Searching for the best lower bound from a fixed number of operators: 4 electrons in 4 orbitals of trisilane with its Si1–Si2 and Si2–Si3 bonds stretched to 4.85 Å

Trisilane (H₈Si₃, SMILES [SiH3][SiH2][SiH3], with its heavy atoms numbered from the left), with its Si1–Si2 and Si2–Si3 bonds stretched from 2.31 to 4.85 Å. We keep 4 electrons in 4 localized RHF/6-31G orbitals, and freeze the other 46. Filled in the mean field: 1 = sp(Si2), 2 = sp(Si1) − sp(Si3). Empty: 3 = sp(Si1) + sp(Si3), 4 = p(Si2).

Let a_p and b_p remove an up and a down electron from orbital p, and E_pq = a_p†a_q + b_p†b_q. Then H = Σ h_pq E_pq + ½ Σ (pq|rs) (E_pq E_rs − δ_qr E_ps) is defined by these rounded integrals, with h_pq = h_qp and (pq|rs) = (qp|rs) = (rs|pq). Any others are set to zero. That can drop small repulsion integrals, apart from their mean field, which we add to h. With that and the rounding, this H is only a model of the active space. Energies are in millihartree.
h11 = −1105, h22 = −741, h33 = −697, h44 = −865, h13 = 70, h24 = −58
(11|11) = 411, (11|22) = 155, (11|33) = 152, (11|44) = 328, (22|22) = 219, (22|33) = 218, (22|44) = 152, (33|33) = 222, (33|44) = 145, (44|44) = 341
(12|12) = 13, (13|13) = 20, (14|14) = 53, (23|23) = 131, (24|24) = 21, (34|34) = 16
(11|13) = −65, (11|24) = 47, (22|13) = 15, (22|24) = −21, (33|13) = 15, (33|24) = −24, (44|13) = −44, (44|24) = 50
(12|14) = 15, (12|23) = 34, (12|34) = −13, (13|24) = −16, (14|23) = 4, (14|34) = −11, (23|34) = −42

E₀ is the lowest energy of this finite-basis H for 4 electrons with total spin 0. ⟨H⟩ is linear in the moments γ_pq = ⟨E_pq⟩ and Γ(pq|rs) = ⟨E_pq E_rs⟩ − δ_qr γ_ps, the spin-free one- and two-electron reduced density matrices (RDMs). As H is real, we can take the state to be real, with γ_pq = γ_qp and Γ(pq|rs) = Γ(rs|pq) = Γ(qp|sr). Minimizing ⟨H⟩ over all values of the moments that meet a chosen set of necessary conditions is a semidefinite program, and gives a lower bound (the variational 2-RDM method, or bootstrap).

Our operators are the excitations E_pq, the triplet excitations M_pq = √6 b_p†a_q, the singlet pairs S_pq = b_q a_p + b_p a_q, the triplet pairs T_pq = √6 a_q a_p, the hole pairs S† and T†, and c_p = √2 a_p and c†. The square roots only clear fractions. Averaging a state over all directions of its spin leaves γ and Γ unchanged, so we always do so, for trial states too. Then γ and Γ determine the averages of our operators' products. Normal ordering gives
⟨E_pq†E_rs⟩ = δ_pr γ_qs + Γ(qp|rs)
⟨M_pq†M_rs⟩ = 3δ_pr γ_qs − Γ(qp|rs) − 2Γ(qs|rp)
⟨S_pq†S_rs⟩ = Γ(pr|qs) + Γ(ps|qr)
For holes, add 2δ_pq w_rs + 2δ_rs w_pq − δ_ps w_rq − δ_rq w_ps to each Γ(pq|rs), where w = δ − γ.

The N-representability conditions that we impose are:
- Sum rules, two for the number of electrons and one for the total spin: Σ γ_pp = 4, Σ_r Γ(pq|rr) = 3γ_pq and Σ_r Γ(pr|rq) = 0.
- Box bounds: 0 ≤ γ_pp ≤ 2, 0 ≤ Γ(pp|qq) ≤ 4, and any other γ is within ±1 and Γ within ±2.
- ⟨A†A⟩ ≥ 0 for each single operator A above.
- The square O†O has ⟨O†O⟩ ≥ 0 for every real combination O of the operators in a chosen basis, so that their moment matrix ⟨A†B⟩ is positive semidefinite. It has a block for each type of operator, and the constant 1 counts as type E. Complete blocks give the P (S, T), Q (S†, T†) and G (E, M) conditions.

This H is small enough to diagonalize, so we do that first. To make a trial state, we take the main kets of the exact lowest state, and optimize and round their amplitudes. This trial state, which we don't normalize, gives an upper bound. In its kets, pq creates the singlet pair a_p†b_q† + a_q†b_p†, and pp creates a_p†b_p†.
ψ = 200|11 22⟩ − 168|11 33⟩ − 32|22 44⟩ − 27|11 24⟩ + 24|33 44⟩ − 17|13 22⟩ + 16|13 24⟩ + 5|11 44⟩ + 5|14 23⟩ + 5|24 33⟩ + 3|13 44⟩
Its energy is U ≈ −2590.986, and its correlation energy, counted from its first ket, is 123. The orbitals hold 1.94, 1.18, 0.81 and 0.08 electrons, each rounded separately. By the gap we mean U minus the lower bound, and by a gain or loss a rise or fall of the lower bound. We also solve with complete blocks beforehand, and use that bound and E₀ to judge our progress and decide when to stop.

We start with the operators that come nearest to annihilating ψ, those whose ⟨A†A⟩ in ψ is under 0.1 times its average over all states with this number and spin:
Block E: E12, E13, E14, E24, E34, E44
Block M: all but M21, M23, M31, M32, M41, M42 and M43
Block S: S14, S23, S34, S44
Block S†: S11†, S12†, S14†, S23†
Block T: all but T12 and T13
Block T†: all but T24† and T34†
Block c: c4
Block c†: c1†
The bound is then −3747.

We may add 13 operators, and want the smallest gap. We first choose them greedily. At each step we look for single operators or small groups that would rule out the current minimizer, and shortlist them, mainly by cheap estimates that use ψ. We try each candidate by solving again, and keep the one that raises the bound most per operator. Those that we show or work through are picked afterwards: the winner, and a sample that favours large gains and violations. Choices are made before rounding, and ties or very near ties are broken arbitrarily. Gains, losses and computed bounds follow from the rounded gaps, so a very small gain or loss shows as zero. Moments, matrix entries, weights and other diagnostics are each rounded from unrounded values, so they can disagree in the last digits, or show as zero when small. Numbers are computed in floating point unless they are called proved. Proved bounds are rounded outwards, and the windows between them come from the printed numbers, as do percentages. By the minimizer we mean the optimal moments, taken near their analytic centre if they aren't unique.

The dual solution is a certificate: it writes ⟨H⟩ as the bound plus nonnegative terms, such as weighted squares. A term's slack is its value in ψ, so the slacks add up to the gap and show where the bound, or ψ, falls short. In a tight certificate, an operator's square can therefore have a large weight only if the operator nearly annihilates ψ. A certificate's split into squares isn't unique, so squares that we quote in different places can come from different splits.

Step 1. The gap is 1156. We try 39 candidates, and show 11.
Terms with most slack, taking at most one from each block: 84(2 − Γ(23|43)) has 157; 131(2 + Γ(23|23)) has 138.
(a) The minimizer has Γ(13|13) = −2 (0.00 in ψ; coefficient 20 in ⟨H⟩, counting every term with this moment), Γ(12|12) = −2 (0.00 in ψ; coefficient 13 in ⟨H⟩), Γ(23|23) = −2 (−0.94 in ψ; coefficient 131 in ⟨H⟩), γ11 = 0.85, γ22 = 1, γ33 = 1, Γ(11|11) = 0, Γ(22|22) = 0 and Γ(33|33) = 0. For O = S11† + S22† + S33†,
⟨O†O⟩ = [4 − 4γ11 + 2Γ(11|11)] + [4 − 4γ22 + 2Γ(22|22)] + [4 − 4γ33 + 2Γ(33|33)] + 4Γ(12|12) + 4Γ(13|13) + 4Γ(23|23) = 0.60 + 0.00 + 0.00 − 8.00 − 8.00 − 8.00 = −23.40, against 0.2 in ψ.
Adding S22† and S33† would constrain Γ(23|23), Γ(13|13) and Γ(12|12), whose box-bound terms have slack 138 + 40 + 26 = 204. They gain 321, and separately they gain 25 and 39.
(b) The minimizer has Γ(12|32) = −2 (−0.08 in ψ; coefficient 68 in ⟨H⟩), Γ(11|22) = 1.11, Γ(12|21) = 0.32, Γ(22|33) = 0.63 and Γ(23|32) = −0.17. For O = M12 − 0.9 M23,
⟨O†O⟩ = [3γ22 − 2Γ(11|22) − Γ(12|21)] + 0.81[3γ33 − 2Γ(22|33) − Γ(23|32)] + 5.4Γ(12|32) = 0.46 + 1.55 − 10.80 = −8.79, against 1.6 in ψ.
Adding M23 would constrain Γ(23|43), Γ(12|32), Γ(12|34) and Γ(14|32), whose box-bound terms have slack 157 + 130 + 49 + 16 = 352. It gains 309.
(c) The minimizer has Γ(12|14) = −2 (−0.05 in ψ; coefficient 30 in ⟨H⟩), Γ(11|44) = 0.48 and Γ(14|41) = −0.32. For O = M12 − 0.9 M41,
⟨O†O⟩ = [3γ22 − 2Γ(11|22) − Γ(12|21)] + 0.81[3γ11 − 2Γ(11|44) − Γ(14|41)] + 5.4Γ(12|14) = 0.46 + 1.55 − 10.80 = −8.79, against 4.5 in ψ.
Adding M41 would constrain Γ(14|14), Γ(12|14) and Γ(14|34), whose box-bound terms have slack 91 + 59 + 43 = 193. It gains 152.
Gains from other candidates: E31 → 76; E41 → 156; M21 → 90; S13 → 35; S22 and S33 → 333; S22†, S33† and S44† → 493; S33† → 39; T13 → 19.
We keep M23, which moves an electron from sp(Si1) + sp(Si3) to sp(Si1) − sp(Si3) and flips its spin.

Step 2. The gap is 847. We try 38 candidates, and show 11.
(a) The minimizer has Γ(23|23) = −2 (−0.94 in ψ; coefficient 131 in ⟨H⟩), Γ(22|33) = 0.77 (0.03 in ψ), γ22 = 1, γ33 = 0.99 and Γ(23|32) = −0.24. For O = M23 − M32,
⟨O†O⟩ = [3γ33 − 2Γ(22|33) − Γ(23|32)] + [3γ22 − 2Γ(22|33) − Γ(23|32)] + 6Γ(23|23) = 1.67 + 1.70 − 12.00 = −8.63, against 0.22 in ψ.
Adding M32 would constrain Γ(23|23), Γ(13|24), Γ(14|23) and Γ(13|22), whose box-bound terms have slack 138 + 59 + 16 + 2 = 215. It gains 178.
(b) The minimizer has Γ(13|13) = −2 (0.00 in ψ; coefficient 20 in ⟨H⟩), Γ(12|12) = −2 (0.00 in ψ; coefficient 13 in ⟨H⟩), γ11 = 0.85, Γ(11|11) = 0, Γ(22|22) = 0 and Γ(33|33) = 0. For O = S11† + S22† + S33†,
⟨O†O⟩ = [4 − 4γ11 + 2Γ(11|11)] + [4 − 4γ22 + 2Γ(22|22)] + [4 − 4γ33 + 2Γ(33|33)] + 4Γ(12|12) + 4Γ(13|13) + 4Γ(23|23) = 0.60 + 0.00 + 0.04 − 8.00 − 8.00 − 8.00 = −23.36, against 0.2 in ψ.
Adding S22† and S33† would constrain Γ(23|23), Γ(13|13) and Γ(12|12), whose box-bound terms have slack 138 + 40 + 26 = 204. They gain 308, and separately they gain 25 and 38.
Gains from other candidates: E22 → 2; E41 → 154; M21 → 154; M41 → 176; S11 → 102; S11, S22 and S33 → 490; S22 and S33 → 326; S24† → 48; T34† → 24.
We keep M32, which moves an electron from sp(Si1) − sp(Si3) to sp(Si1) + sp(Si3) and flips its spin. To see why M23 and M32 go together, note that M23|11 33⟩ = −M32|11 22⟩. These kets have amplitudes −168 and 200 in ψ, so they cancel in M23 − 0.84 M32. Its square averages to 0.10 in ψ, against 2.4 for M23 alone. The new certificate has M32 in the square of M32 − 0.88 M23 + 0.1 M14 + …, with weight 25, and its cross terms with M32 supply all of the coefficient 131 of Γ(23|23) in ⟨H⟩.

In tables, O combines the new operators, and perhaps some already in the basis, so that its square has a negative average at the minimizer.

Step 3. The gap is 669. We try 38 candidates, and show 10.
The off-diagonal moments that lower the minimizer's energy most, relative to ψ, are Γ(11|13) = 0.78 (−0.11 in ψ; coefficient −130 in ⟨H⟩), Γ(14|14) = −2 (−0.29 in ψ; coefficient 53 in ⟨H⟩), Γ(13|24) = 2 (0.16 in ψ; coefficient −32 in ⟨H⟩) and Γ(12|14) = −2 (−0.05 in ψ; coefficient 30 in ⟨H⟩).
The minimizer has Γ(13|13) = −2 (0.00 in ψ; coefficient 20 in ⟨H⟩), γ11 = 0.89, γ33 = 1.04, Γ(11|33) = 1.51 and Γ(13|31) = −0.55. For O = M13 − M31,
⟨O†O⟩ = [3γ33 − 2Γ(11|33) − Γ(13|31)] + [3γ11 − 2Γ(11|33) − Γ(13|31)] + 6Γ(13|13) = 0.65 + 0.20 − 12.00 = −11.15, against 3.5 in ψ.
Adding M31 would constrain Γ(13|24), Γ(13|13) and Γ(14|23), whose box-bound terms have slack 41 + 40 + 25 = 106. It gains 90.
Other candidates:
add | O | ⟨O†O⟩ | in ψ | gain
E32, E41 | E14 + E32 + E41 | −9.0 | 2.5 | 224
E33 | E33 − 0.9 E44 − 0.8 E24 | −1.2 | 1.7 | 27
E41 | E41 + 0.7 E14 + 0.6 E12 | −3.2 | 1.5 | 138
M21 | M12 − M21 | −12 | 2.5 | 130
M41 | M12 − 0.8 M41 | −7.8 | 3.6 | 154
M43 | M34 − M43 | −12 | 2.4 | 114
S11, S22 | S11 + S22 + S44 | −24 | 5.1 | 170
S24† | S11† + 0.9 S24† | −6.0 | 0.60 | 49
S33† | S33† + 0.9 S11† | −6.8 | 2.4 | 38
We keep M41, which moves an electron from sp(Si2) to p(Si2) and flips its spin. The new certificate has M41 in the square of M41 − 0.56 M14 − 0.32 M12 + 0.23 M34 + …, with weight 16, and its cross terms with M41 supply all of the coefficient 53 of Γ(14|14) in ⟨H⟩.

Steps 4 to 12, showing only what we keep:
step | gap | add | O | ⟨O†O⟩ | in ψ | gain
4 | 515 | M31 | M13 − M31 | −11 | 3.5 | 100
5 | 415 | S22, S33 | S44 + 0.8 S22 + 0.8 S33 | −15 | 0.2 | 167
6 | 247.7 | M21 | M12 − M21 | −12 | 2.5 | 66.8
7 | 180.9 | S11 | S44 + 0.9 S11 | −1.7 | 2.2 | 43.6
8 | 137.3 | S24 | S22 − S24 + 0.8 S33 | −1.7 | 0.60 | 20.6
9 | 116.7 | E31 | E24 − 0.8 E31 | −1.8 | 0.58 | 13.5
10 | 103.2 | E21 | E34 − 0.9 E21 | −2.6 | 0.51 | 16.4
11 | 86.8 | S13 | S44 + 0.8 S11 − 0.8 S13 | −1.0 | 2.3 | 11.8
12 | 75.0 | S34† | S23† − 0.5 S34† + 0.4 S12† | −0.33 | 0.12 | 11.5

With 13 operators added, the bound is −2654.5 and the gap is 63.5.

Later choices can make earlier ones redundant, so we next try swaps. We take out each of the added operators in turn, try up to 20 likely others in its place, and list the best of them. For up to seven rounds we make the best swap, unless it gains very little. After the first round, a table may show only the best swap and a random sample of the others.

Swap 1. The gap is 63.5.
Slack in each block or other part of the certificate, leaving out any that rounds to zero: E 12, M 34, S 17, T 1.
Terms with most slack: the square of S44 + 0.55 S11 + 0.31 S24 + 0.26 S22 + … with weight 24 has 16; the square of M34 − 0.68 M21 + 0.42 M14 + 0.22 M32 + … with weight 11 has 15; the square of E24 − 0.78 E31 + 0.42 E44 − 0.3 E13 with weight 14 has 8.
take out | gap without it | put in | gap then
E21 | 86.0 | T13 | 64.2
E31 | 92.2 | E42 | 65.5
M21 | 94.7 | M43 | 62.9
M23 | 65.0 | E42 | 62.0
M31 | 94.6 | M42 | 63.4
M32 | 67.2 | E33 | 62.0
M41 | 63.5 | E33 | 60.0
S11 | 109.7 | S44† | 82.5
S13 | 81.0 | E33 | 71.6
S22 | 240.0 | M42 | 194.5
S24 | 107.5 | E33 | 92.4
S33 | 229.2 | E33 | 187.9
S34† | 75.0 | E11 | 68.4
Without M41, the minimizer has Γ(33|44) = 0.96 (0.04 in ψ) and Γ(13|24) = 0.93 (0.16 in ψ; coefficient −32 in ⟨H⟩). For A = E24, B = E44, C = E33 and D = E31,
⟨A†A⟩ = γ44 + Γ(24|42) = 0.81
⟨A†B⟩ = Γ(24|44) = −0.17, ⟨B†B⟩ = γ44 + Γ(44|44) = 0.89
⟨A†C⟩ = Γ(24|33) = 0.29, ⟨B†C⟩ = Γ(33|44) = 0.96, ⟨C†C⟩ = γ33 + Γ(33|33) = 1.24
⟨A†D⟩ = Γ(13|24) = 0.93, ⟨B†D⟩ = Γ(13|44) = 0.20, ⟨C†D⟩ = γ13 + Γ(13|33) = −0.06, ⟨D†D⟩ = γ11 + Γ(13|31) = 1.36
So O = A + B − 0.8C − 0.7D has ⟨O†O⟩ = −0.83, against 1.4 in ψ.
We swap M41 for E33.

Swap 2. The gap is 60.0.
Off the diagonal, the energy is lowered most by Γ(11|13) = 0.15 (−0.11 in ψ; coefficient −130 in ⟨H⟩), Γ(13|24) = 0.63 (0.16 in ψ; coefficient −32 in ⟨H⟩), Γ(14|14) = −0.55 (−0.29 in ψ; coefficient 53 in ⟨H⟩) and Γ(13|44) = 0.14 (−0.01 in ψ; coefficient −88 in ⟨H⟩).
take out | gap without it | put in | gap then
E21 | 79.9 | E43 | 61.3
M21 | 82.7 | M43 | 54.0
M23 | 63.3 | M43 | 56.7
S11 | 155.4 | S44† | 69.3
S13 | 109.5 | M43 | 67.8
S34† | 74.2 | E11 | 60.0
Without M21, the minimizer has Γ(14|32) = −1.98 (0.03 in ψ; coefficient 8 in ⟨H⟩), γ22 = 1.05, γ33 = 0.92, Γ(11|22) = 1.44, Γ(12|21) = 0.03, Γ(12|34) = 1.06, Γ(33|44) = 0.79 and Γ(34|43) = 0.23. For O = M12 − 0.9 M43,
⟨O†O⟩ = [3γ22 − 2Γ(11|22) − Γ(12|21)] + 0.81[3γ33 − 2Γ(33|44) − Γ(34|43)] + 1.8[Γ(12|34) + 2Γ(14|32)] = 0.24 + 0.77 − 5.22 = −4.21, against 2.4 in ψ.
We swap M21 for M43.

Swap 3. The gap is 54.0.
take out | gap without it | put in | gap then
E21 | 75.0 | E43 | 56.1
E31 | 87.3 | E42 | 54.3
M23 | 57.8 | E11 | 51.0
M31 | 78.7 | M42 | 53.7
M32 | 55.9 | E11 | 51.8
S24 | 111.0 | M21 | 95.8
Without M23, the minimizer has Γ(13|24) = 0.74 (0.16 in ψ; coefficient −32 in ⟨H⟩). For A = E24, B = E31, C = E11 and D = E33,
⟨A†A⟩ = γ44 + Γ(24|42) = 0.565
⟨A†B⟩ = Γ(13|24) = 0.737, ⟨B†B⟩ = γ11 + Γ(13|31) = 1.31
⟨A†C⟩ = Γ(11|24) = −0.36, ⟨B†C⟩ = Γ(11|13) = 0.25, ⟨C†C⟩ = γ11 + Γ(11|11) = 2.71
⟨A†D⟩ = Γ(24|33) = 0.16, ⟨B†D⟩ = γ13 + Γ(13|33) = 0.07, ⟨C†D⟩ = Γ(11|33) = 1.36, ⟨D†D⟩ = γ33 + Γ(33|33) = 1.41
So O = A − 0.6B + 0.4C − 0.4D has ⟨O†O⟩ = −0.13, against 0.44 in ψ.
We swap M23 for E11.

Swap 4. The gap is 51.0.
take out | gap without it | put in | gap then
E11 | 57.8 | M23 | 54.0
E31 | 87.5 | E42 | 52.0
E33 | 64.9 | 1 | 45.0
M31 | 70.0 | M42 | 50.9
S22 | 494 | M23 | 170.6
S34† | 60.8 | 1 | 52.8
Without E33, the minimizer has γ44 = 0.81 (0.08 in ψ), Γ(11|11) = 0.40 (1.92 in ψ), γ11 = 1.16, Γ(11|44) = 0.04 and Γ(44|44) = 0.09. For O = E44 + 0.9 E11 − 1.5,
⟨O†O⟩ = [γ44 + Γ(44|44)] + 0.81[γ11 + Γ(11|11)] + 2.25 + 1.8Γ(11|44) − 3γ44 − 2.7γ11 = 0.90 + 1.26 + 2.25 + 0.07 − 2.43 − 3.13 = −1.08, against 0.13 in ψ.
We swap E33 for the constant.

Swap 5. The gap is 45.0.
Slack by part: single operators 0.1, E 10.0, M 23.2, S 10.8, S† 0.9.
Terms with most slack: the square of M24 + 0.49 M33 − 0.45 M31 + 0.07 M13 + … with weight 11 has 11; the square of S44 + 0.61 S24 + 0.39 S11 − 0.3 S13 + … with weight 31 has 7; the square of E24 + 0.78 E11 + 0.59 E44 − 1.26 + … with weight 27 has 6.
Off the diagonal, the energy is lowered most by Γ(11|13) = 0.09 (−0.11 in ψ; coefficient −130 in ⟨H⟩), Γ(12|32) = −0.34 (−0.08 in ψ; coefficient 68 in ⟨H⟩), Γ(13|44) = 0.16 (−0.01 in ψ; coefficient −88 in ⟨H⟩) and Γ(13|24) = 0.60 (0.16 in ψ; coefficient −32 in ⟨H⟩).
take out | gap without it | put in | gap then
E21 | 70.2 | E23 | 36.7
E31 | 65.4 | T12 | 39.9
M43 | 58.6 | E23 | 33.7
S13 | 181.1 | M23 | 49.0
S24 | 114.0 | M23 | 63.3
Without M43, the minimizer has Γ(14|32) = −1.18 (0.03 in ψ; coefficient 8 in ⟨H⟩), γ33 = 0.76, γ44 = 0.47, Γ(14|41) = −0.37 and Γ(23|32) = −0.27. For O = E14 + 0.8 E23,
⟨O†O⟩ = [γ44 + Γ(14|41)] + 0.64[γ33 + Γ(23|32)] + 1.6Γ(14|32) = 0.10 + 0.31 − 1.89 = −1.48, against 0.61 in ψ.
We swap M43 for E23.

Swap 6. The gap is 33.7.
take out | gap without it | put in | gap then
E11 | 84.5 | M43 | 64.5
E23 | 58.6 | M43 | 45.0
M31 | 39.5 | E32 | 14.60
M32 | 33.9 | E32 | 14.78
S24 | 85.6 | E32 | 38.3
S34† | 39.1 | E32 | 21.90
Without M31, the minimizer has Γ(14|23) = −1.50 (−0.03 in ψ; coefficient 8 in ⟨H⟩), γ22 = 1.19, γ44 = 0.39, Γ(14|41) = −0.30 and Γ(23|32) = −0.20. For O = E14 + 0.7 E32,
⟨O†O⟩ = [γ44 + Γ(14|41)] + 0.49[γ22 + Γ(23|32)] + 1.4Γ(14|23) = 0.09 + 0.49 − 2.10 = −1.52, against 0.57 in ψ.
We swap M31 for E32.

Swap 7. The gap is 14.60.
Slack by part: single operators 0.5, E 6.8, M 1.2, S 4.2, S† 1.9.
Terms with most slack: the square of E11 + 0.64 E44 − 0.44 E13 − 1.9 + … with weight 84 has 4.1; the square of S44 + 0.53 S24 + 0.28 S11 − 0.16 S13 + … with weight 46 has 3.0.
take out | gap without it | put in | gap then
E23 | 46.3 | E41 | 32.2
E31 | 23.35 | E42 | 16.24
M32 | 14.80 | E42 | 9.07
S13 | 66.1 | E43 | 14.97
S22 | 70.4 | E42 | 18.57
Without M32, the minimizer has Γ(13|24) = 0.37 (0.16 in ψ; coefficient −32 in ⟨H⟩). For A = E13, B = E42 and C = E44,
⟨A†A⟩ = γ33 + Γ(13|31) = 0.093
⟨A†B⟩ = Γ(13|24) = 0.37, ⟨B†B⟩ = γ22 + Γ(24|42) = 1.19
⟨A†C⟩ = Γ(13|44) = 0.05, ⟨B†C⟩ = γ24 + Γ(24|44) = −0.19, ⟨C†C⟩ = γ44 + Γ(44|44) = 0.26
So O = A − 0.4B − 0.4C has ⟨O†O⟩ = −0.072, against 0.095 in ψ.
We swap M32 for E42.

A greedy search favours the blocks that it has already opened. So for each block that lacks more than 4 operators at the start, we also try filling it first, and using the others only once it stops gaining. In both stages we undo any last steps that gain little per operator. These are the operators picked, with the gap after each:
Block E first: E23 → 963; E32 → 789; E41 → 647; E42 → 518; E21 → 418; E33 → 324; E22 → 250.0; the constant → 100.8; E31 → 56.4; E43 → 18.60; S44† → 10.92; S22† and S33† → 5.58.
Block M first: M23 → 847; M32 → 669; M41 → 515; M31 → 415; M43 → 364; M42 → 327; M21 → 301; S11 → 239.6; S22 and S33 → 124.2; S24 → 106.2; E42 → 97.0; E21 → 83.4.
Block S first: S22 and S33 → 823; S13 → 632; S11 → 466; S24 → 244.4; S12 → 208.3; E23 and E32 → 101.8; E11, E22 and E33 → 34.3; E31 → 19.03; E42 → 13.62.
Block S† first: S22†, S33† and S44† → 663; S24† → 419; S13† → 237.1; S34† → 204.4; E23 and E32 → 101.5; E11, E22 and E33 → 28.19; E42 → 15.56; E43 → 8.96.
We also try a beam search, with a tighter shortlist. It extends each basis by only its most promising candidates, and keeps the best four such bases of each size, counting those with equal gaps as one. It picks these, with the gap after each: M23 → 847; M21 → 693; S22†, S33† and S44† → 239.0; S13† → 187.1; T12 → 146.6; E11, E22, E33 and E42 → 61.6; S24† → 48.4; E23 → 30.6.

We can also work downwards, by completing blocks and then repeatedly dropping the new operators that the certificate needs least, until few enough are left:
blocks completed | new operators | gap with them all | left after pruning | gap
all | 40 | 0.550 | 1, E22, E23, E33, E41, E42, S13, S22, S24, S33, S13†, S22†, S33† | 34.2

The best choice that we kept is the constant, E21, E22, E23, E31, E32, E33, E41, E42, E43, S22†, S33† and S44†, with a gap of 5.58 against the greedy 63.5. It has 2 operators in common with the greedy choice.

Completing every block, which gives all of P, Q and G, would leave a gap of 0.550. Adding the T1 and T2 conditions as well, ⟨O†O + OO†⟩ ≥ 0 for every cubic O, would leave 0.094.

The sum-of-squares certificate for the conditions that we chose, rounded to rational numbers and verified in exact arithmetic, proves E₀ ≥ −2596.57. These are some of its main squares:
weight | operator | slack
123 | E33 + 0.99 E22 − 0.38 E24 − 1.98 + … | 0.5
80 | E23 + 0.77 E32 − 0.38 E34 + 0.31 E12 + … | 0.1
68 | E14 + 0.21 E12 − 0.18 E34 + 0.18 E41 + … | 1.1
39 | S11† + 0.19 S44† + 0.04 S33† + … | 0.3
13 | M22 + 0.83 M33 + 0.78 M44 − 0.47 M13 + … | 1.0
2.3 | S22† + 0.81 S33† + 0.13 S44† | 0.3
The sum E22 + E33 counts the electrons in sp(Si1) − sp(Si3) and sp(Si1) + sp(Si3) together, and that number fluctuates much less than its parts: its variance is 0.030 in ψ, against 0.95 for E33 alone.
Note that E23|11 33⟩ = E32|11 22⟩. These kets have amplitudes −168 and 200 in ψ, so they cancel in E23 + 0.84 E32. Its square averages to 0.023 in ψ, against 0.79 for E23 alone.
Note that E14|22 44⟩ = E41|11 22⟩. These kets have amplitudes −32 and 200 in ψ, so they cancel in E14 + 0.16 E41. Its square averages to 0.0029 in ψ, against 0.046 for E14 alone.

With the trial state, we have proved −2596.57 ≤ E₀ ≤ −2590.98, a window of 5.59, or 4.5% of ψ's correlation energy. Our earlier diagonalization gave E₀ ≈ −2591.08, so the lower bound is off by 5.49 and the upper by 0.10.